The transverse-field Ising model on a 14-site fragment of the face-centred cubic lattice, at Γ = 2

With Pauli matrices on 14 sites, H = C − Γ Σ Xᵢ and C = Σ J ZᵢZⱼ over 31 bonds:
J = −1 on the path 1–2–…–14, 1–3, 1–4, 2–4, 3–5, 3–6, 4–6, 5–7, 5–8, 6–8, 7–9, 7–10, 8–10, 9–11, 9–12, 10–12, 11–13, 11–14, 12–14
Bound the lowest energy E₀.

Bounds are rounded outwards (lower ones down, upper ones up), and the values g(b) are rounded down before they are summed. Errors come from the printed bounds.

C is least, −31, in 2 configurations, such as all up. So −31 − 14×2 = −59 ≤ E₀ ≤ −31. Give each site half of its bonds' energy, of size at most ½Σ|J|. Xᵢ anticommutes with that, so E₀ ≥ −4×√(2² + 1.5²) − 10×√(2² + 2.5²) ≥ −42.016.

No off-diagonal element is positive, so E₀ ≥ min Hψ/ψ over configurations, for any ψ > 0 (Barta). Take ψ = r^(C/2) with r = 0.7593. If flipping site i raises C by 2bᵢ, then Hψ/ψ = Σ g(bᵢ) with g(b) = −b/2 − 2×0.7593ᵇ, which is at least −3.005 at b = 5, −2.376 at 3, −2.019 at 1, −2.135 at −1, −3.069 at −3, −5.425 at −5. The worst configuration at 9 of the 23 values of C:
C | configurations | down spins of the worst | Hψ/ψ
−31 | 2 | {} | 10g(5) + 4g(3) ≥ −39.554
−25 | 8 | {1} | 8g(5) + 4g(3) + g(1) + g(−3) ≥ −38.632
−23 | 12 | {1,2} | 8g(5) + 2g(3) + 2g(1) + 2g(−1) ≥ −37.1
−21 | 40 | {3} | 6g(5) + 5g(3) + 2g(1) + g(−5) ≥ −39.373
−13 | 224 | {1,2,5} | 4g(5) + 5g(3) + 4g(−1) + g(−5) ≥ −37.865
−5 | 1200 | {1,5,9} | 6g(3) + 5g(1) + g(−3) + 2g(−5) ≥ −38.27
−1 | 1744 | {3,7,11} | 3g(3) + 8g(1) + 3g(−5) ≥ −39.555
3 | 3040 | {1,2,5,6,9} | 5g(3) + 4g(−1) + 4g(−3) + g(−5) ≥ −38.121
17 | 2 | {3,4,7,8,11,12} | 4g(−1) + 10g(−3) ≥ −39.23
The other 14 values of C give at least −39.192, so Barta's bound is E₀ ≥ −39.555.

The eigenvector certifies −37.73590 ≤ E₀ ≤ −37.73589. It has mean X ≈ 0.49, and weight ≈ 0.40 on the 2 minima of C. Optimized Barta and Rayleigh bounds, with sizes counted after symmetry, and errors from that upper end relative to the 6.73589 that it gains below −31:
  log ψ ∝ C (1 parameter): −39.550 (27%) and −36.676 (16%)
  a weight per bond (7 parameters): −39.071 (20%) and −36.782 (14%)
  + ZᵢZⱼ at distance 2 (10 parameters): −38.707 (14%) and −37.356 (5.6%)
  + all ZᵢZⱼ (16 parameters, 0.1 s): −38.534 (12%) and −37.553 (2.7%)
  + any function of each bᵢ (26 parameters, 0.2 s): −37.953 (3.2%) and −37.677 (0.87%)
Minimizing ⟨H⟩ subject only to ⟨O†O⟩ ≥ 0 needs no enumeration. It gives −38.469 (11%; 52 moments) with O spanned by 1 and single Paulis, −38.469 (11%; 130 moments, 0.1 s) with bond ZZ too and −37.803 (1.0%; 762 moments, 2 s) with all bond strings.

The two simple lower bounds at other fields, each retuned:
Γ | anticommutation ≥ | r | Barta ≥ | E₀ ≤
0.25 | −31.21 | 0.481 | −31.18 | −31.10
1 | −34.14 | 0.6482 | −33.24 | −32.66
3 | −52.47 | 0.8308 | −49.76 | −46.70
10 | −143.53 | 0.949 | −142.16 | −140.88